Temple's bound by hand for the lowest S level of charges −2, −1, +5 with masses 8, 1, ∞

Particles 1, 2 and 3 have charges −2, −1, +5 and masses 8, 1, ∞, and move in continuous space. With ħ = 1,
H = p₁²/16 + p₂²/2 − 10/r₁ − 5/r₂ + 2/r₁₂,
where r₁ and r₂ are measured from particle 3.
The S sector has L = 0 and even parity. Its continuum starts at E∞ = −400, the 1s energy of the pair (1, 3). Enclose its lowest level E₁ with a single exponential, relative to the binding energy B = E∞ − E₁.

Bounds are rounded outwards (lower ones down, upper ones up). Gaps and the final percentages come from the printed numbers.

The next level. Removing the positive term 2/r₁₂ lowers the first levels to −412.5 (1s1s), −403.125 (1s2s) and −401.388… (1s3s). On 1s1s and 1s2s, r₁₂ has the matrix D ≈ [0.3008, −0.1116; −0.1116, 1.200], and by Cauchy–Schwarz 1/r₁₂ is at least the operator that is D⁻¹ on them and 0 elsewhere (Bazley's projection). Adding 2D⁻¹ to their energies gives [−405.613, 0.640; 0.640, −401.399], with eigenvalues −405.708 and −401.304. 1s3s and the higher states stay put, so, rounding down, E₂ ≥ −401.39. With no level in between, (H − E₁)(H + 401.39) ≥ 0, which is Temple's E₁ ≥ ⟨H⟩ − σ²/(−401.39 − ⟨H⟩) for a state with ⟨H⟩ < −401.39 and variance σ².

An uncorrelated function. Take φ = exp(−80r₁ − 2.8r₂), with θᵢ the angle at particle i:
Hφ/φ = −403.92 − 2.2/r₂ + 2/r₁₂.
Here ⟨1/r₂⟩ = 2.8 and ⟨1/r₁₂⟩ ≈ 2.7937, so ⟨H⟩ ≈ −403.920 − 6.160 + 5.587 = −404.493, which rounds up to −404.49. Also ⟨1/r₁₂²⟩ ≈ 15.479, ⟨1/r₂²⟩ = 15.68 and ⟨1/(r₂r₁₂)⟩ ≈ 14.894. The covariances of 1/r₂ and 1/r₁₂ are
[7.840, 7.072; 7.072, 7.674].
Weighted by the coefficients in Hφ/φ, the diagonal gives 37.95 + 30.70 and the cross terms −62.23, so σ² ≈ 6.42. Subtracting 6.42/3.1 gives −406.57 ≤ E₁ ≤ −404.49.

A correlated function. Take φ = exp(−80r₁ − 3r₂ + 0.15r₁₂):
Hφ/φ ≈ −404.513 − 2/r₂ + 1.83125/r₁₂ + 1.5 cos θ₁ + 0.45 cos θ₂.
Here ⟨1/r₂⟩ ≈ 2.850, ⟨1/r₁₂⟩ ≈ 2.843, ⟨cos θ₁⟩ ≈ 0.03741 and ⟨cos θ₂⟩ ≈ 0.9977, so ⟨H⟩ ≈ −404.513 − 5.700 + 5.206 + 0.056 + 0.449 = −404.502, which rounds up to −404.50. The covariances of 1/r₂, 1/r₁₂, cos θ₁ and cos θ₂ are
[8.132, 7.313, 0.09141, −0.02481; 7.313, 7.937, −9.109e-4, −0.02429; 0.09141, −9.109e-4, 0.3330, −3.036e-4; −0.02481, −0.02429, −3.036e-4, 2.743e-4].
Weighted by the coefficients in Hφ/φ, the diagonal gives 32.53 + 26.62 + 0.75 + 0.00006 and the cross terms −54.12, so σ² ≈ 5.78. Subtracting 5.78/3.11 gives −406.36 ≤ E₁ ≤ −404.50.

For scale, a separate calculation with 111 Hylleraas terms gives −404.51831 ≤ E₁ ≤ −404.51791, whose upper end gives B ≈ 4.52. These are several choices of exp(−αr₁ − βr₂ + γr₁₂), some tuned on a coarse grid:
choice | α, β, γ | E₁ ≤ | σ² | E₁ ≥ | gap/B
hydrogenic | 80, 5, 0 | −402.567 | 94.93 | −483.3 | 18
tuned for ⟨H⟩ at γ = 0 | 80, 3, 0 | −404.51 | 6.68 | −406.66 | 0.48
tuned for Temple at γ = 0 | 80, 2.8, 0 | −404.49 | 6.42 | −406.57 | 0.46
tuned for ⟨H⟩ | 80, 3, 0 | −404.51 | 6.68 | −406.66 | 0.48
tuned for Temple | 80, 3, 0.15 | −404.50 | 5.78 | −406.36 | 0.41
exact cusps | 80, 5, 16/9 | −404.307 | 104.9 | −440.3 | 8.0

One more term, ψ = (1 + t f) exp(−80r₁ − 3r₂ + 0.15r₁₂), with t chosen for the lower bound:
f | t | E₁ ≤ | σ² | E₁ ≥ | gap/B
r₁₂² | −0.056 | −404.509 | 5.59 | −406.31 | 0.40
r₁r₂ cos θ₃ | 0.19 | −404.50 | 5.35 | −406.23 | 0.38
r₂² | 1.3 | −403.85 | 5.14 | −405.94 | 0.46
The table leaves out f = r₁₂, (r₁ − r₂)², r₁r₂, r₁, r₂ and (r₁₂ − r₂), each of which removes under 3% of the lower bound's error. For f = r₂², in Lehmann's form, E₁ ≥ −401.39 + ‖(H + 401.39)ψ‖²/⟨ψ|H + 401.39|ψ⟩ ≈ −401.39 − (15.46 + 7.593t + 1.840t²)/(3.112 + 2.130t + 0.2205t²), which at t = 1.3 is at least −405.94.

Measured from −404.51791, that function's upper bound is 15% of B higher and its lower bound 31% lower, against 180% without repulsion. Bazley's small matrix itself gives E₁ ≥ −405.71, which is 26% lower, and so beats every Temple bound from these one- and two-term functions.